Exactly solvable pieces for the SU(6) Heisenberg model on the triangle-decorated square-octagon lattice, J = (3/4, 1, 1/3, 1)

SU(6) spins, each with six colours, sit on the infinite square-octagon lattice with an extra site joined to both ends of every bond. Its 2D cell has ten sites (A1 to A4, B1 to B4, C1, C2), and A4(0,−1) is A4 shifted by (0,−1) cells. Each cell's 18 bonds form four symmetry classes:
class 1, J₁ = 3/4: A1–A2, A1–A3, A2–A4, A3–A4 (original bonds, making squares)
class 2, J₂ = 1: A1–B1, A1–B4, A2–B1, A2–B3, A3–B2, A3–B4, A4–B2, A4–B3 (making octagons)
class 3, J₃ = 1/3: A1–A4(0,−1), A2–A3(−1,0) (original bonds, making dimers)
class 4, J₄ = 1: A1–C1, A2–C2, A3–C2(1,0), A4–C1(0,1) (making three-site paths)
H = Σ J Pᵢⱼ counts each bond once, and Pᵢⱼ swaps two sites' colours. Bound the ground-state energy per site, e.

Decimal bounds are rounded outwards (lower ones down, upper ones up). Gaps and percentages come from the printed numbers.

Let pₖ be the mean of ⟨P⟩ over class k. The classes have 2/5, 4/5, 1/5 and 2/5 bonds per site, so e = (3/10)p₁ + (4/5)p₂ + (1/15)p₃ + (2/5)p₄. An operator inequality on a small piece, averaged over its symmetry copies, constrains p₁, p₂, p₃ and p₄ in any state. Minimizing e under such constraints gives a lower bound. A piece's sites are numbered as listed. The sum C of all swaps within a set equals Σ (column − row) over the boxes of its Young diagram, which has at most six rows, and subsets' diagrams combine by the Littlewood–Richardson rule. Diagrams are given by row lengths, in the order of the C terms.

Single bonds allow −1 ≤ p₁, p₂, p₃, p₄ ≤ 1, so e ≥ −47/30, with the optimum p = (−1, −1, −1, −1).

Stars.
(a) On the six-arm star {A1, A2, A3, B1, B4, C1, A4(0,−1)}, P₁₂+P₁₃+P₁₄+P₁₅+P₁₆+P₁₇ = C(1…7) − C(2…7) has minimum −5, at [2,1⁵] [2,1⁴] (C = −14, −9), and next −4, for example at [2,2,1³] [2,2,1,1] (C = −9, −5). Its bonds 1–2, 1–3 (class 1), 1–4, 1–5 (class 2), 1–7 (class 3) and 1–6 (class 4) give 2p₁ + 2p₂ + p₃ + p₄ ≥ −5, which the last optimum's −6 violates.
By p₁ ≥ −1, p₂ ≥ −1, p₄ ≥ −1 and (a), e = (1/6)p₁ + (2/3)p₂ + (1/3)p₄ + (1/15)(2p₁ + 2p₂ + p₃ + p₄) ≥ −1/6 − 2/3 − 1/3 − 1/3 = −3/2, now at p = (−1, −1, 0, −1).

Simplices gain nothing, as p = (−1, −1, 0, −1) still satisfies both inequalities kept for these pieces: p₃ + 2p₄ ≥ −3, from equal weights on the triangle {A1, C1, A4(0,−1)}; and p₁ + 2p₂ ≥ −3, from equal weights on the triangle {A1, A2, B1}.

Complete multipartite pieces gain nothing, as p = (−1, −1, 0, −1) still satisfies the one inequality kept for these pieces: 4p₁ ≥ −4, from equal weights on the square {A1, A4, A2, A3} (opposite corners first).

Pieces with weighted inner bonds.
(b) On the triangle {C1, A1, A4(0,−1)}, 2(P₁₂+P₁₃) − P₂₃ = 2C(1…3) − 3C(2,3) has minimum −3, at [1³] [1,1] (C = −3, −1) and [2,1] [2] (C = 0, 1), and next 3, for example at [2,1] [1,1] (C = 0, −1). Its bonds 2–3 (class 3) and 1–2, 1–3 (class 4), counted with their weights, give −p₃ + 4p₄ ≥ −3, which the last optimum's −4 violates.
By p₁ ≥ −1, p₂ ≥ −1, (a) and (b), e = (1/30)p₁ + (8/15)p₂ + (2/15)(2p₁ + 2p₂ + p₃ + p₄) + (1/15)(−p₃ + 4p₄) ≥ −1/30 − 8/15 − 2/3 − 1/5 = −43/30, now at p = (−1, −1, −1/5, −4/5).

Trial states give upper bounds.
A group of n sites, antisymmetrized in n colours, has P = −1 inside. Between groups of n and m sites with s colours in common, ⟨P⟩ = s/(nm).
Colour {A1, A3, B4, C1, C2(1,0)} with 1,2,3,4,5 and {A2, A4, B1, B2, B3} with 1,2,3,4,6, and repeat in every cell. Then p₁ = (2 × (−1) + 2 × 4/25)/4 = −21/50, p₂ = (6 × (−1) + 2 × 4/25)/8 = −71/100, p₃ = 4/25 and p₄ = (2 × (−1) + 2 × 4/25)/4 = −21/50, so e ≤ −1277/1500 < −0.8513.
Colour {A1, A3, A4, B2, B4, C1} with 1,2,3,4,5,6 and {A2, B1, B3, C2} with 1,2,3,4, and repeat in every cell. Then p₁ = (2 × (−1) + 2 × 1/6)/4 = −5/12, p₂ = (6 × (−1) + 2 × 1/6)/8 = −17/24, p₃ = 1/6 and p₄ = (2 × (−1) + 2 × 1/6)/4 = −5/12, so e ≤ −61/72 < −0.8472.
Random colours have e = 47/180, and the first state gains 2503/2250 on that.

Each row keeps the pieces above it, except in the last column. Gaps run from the exact fractions above to the −1277/1500 of the first state, relative to that gain.
pieces added | inequalities kept for these pieces (the strongest for each left side) | e ≥ | gap | e ≥ from these and single bonds
single bonds | 8 | −1.5667 | 64% | −1.5667
stars | 29 | −1.5000 | 58% | −1.5000
simplices | 2 | −1.5000 | 58% | −1.5667
complete multipartite pieces | 1 | −1.5000 | 58% | −1.5667
pieces with weighted inner bonds | 47 | −1.4334 | 52% | −1.5667
Of the inequalities kept in all rows together, 74 aren't printed above, as no bound in the table needs them.

So −1.4334 ≤ e ≤ −0.8513. The first state leaves slack 29/50 in p₁ ≥ −1, 29/100 in p₂ ≥ −1, 62/25 in (a) and 29/25 in (b). Multiplied by 1/30, 8/15, 2/15 and 1/15, that is 3%, 27%, 57% and 13% of the gap of 291/500. With e ≤ −1277/1500, single bonds and the lettered inequalities force p₂ ≤ −0.105; p₄ ≤ 0.789. Separable pairs have p₂ ≥ 0, so there are entangled bonds in class 2.

Varying J₁ alone also uses:
  −p₁ + 4p₂ ≥ −3, from weights 2 (1–2, 1–3) and −1 (2–3) on the triangle {B1, A1, A2}
The bound is then a broken line:
J₁ | optimal p | e ≥
0 to 1/3 | (−3/5, −9/10, −1, −1) | −89/75 − (6/25)J₁
1/3 to 2 | (−1, −1, −1/5, −4/5) | −17/15 − (2/5)J₁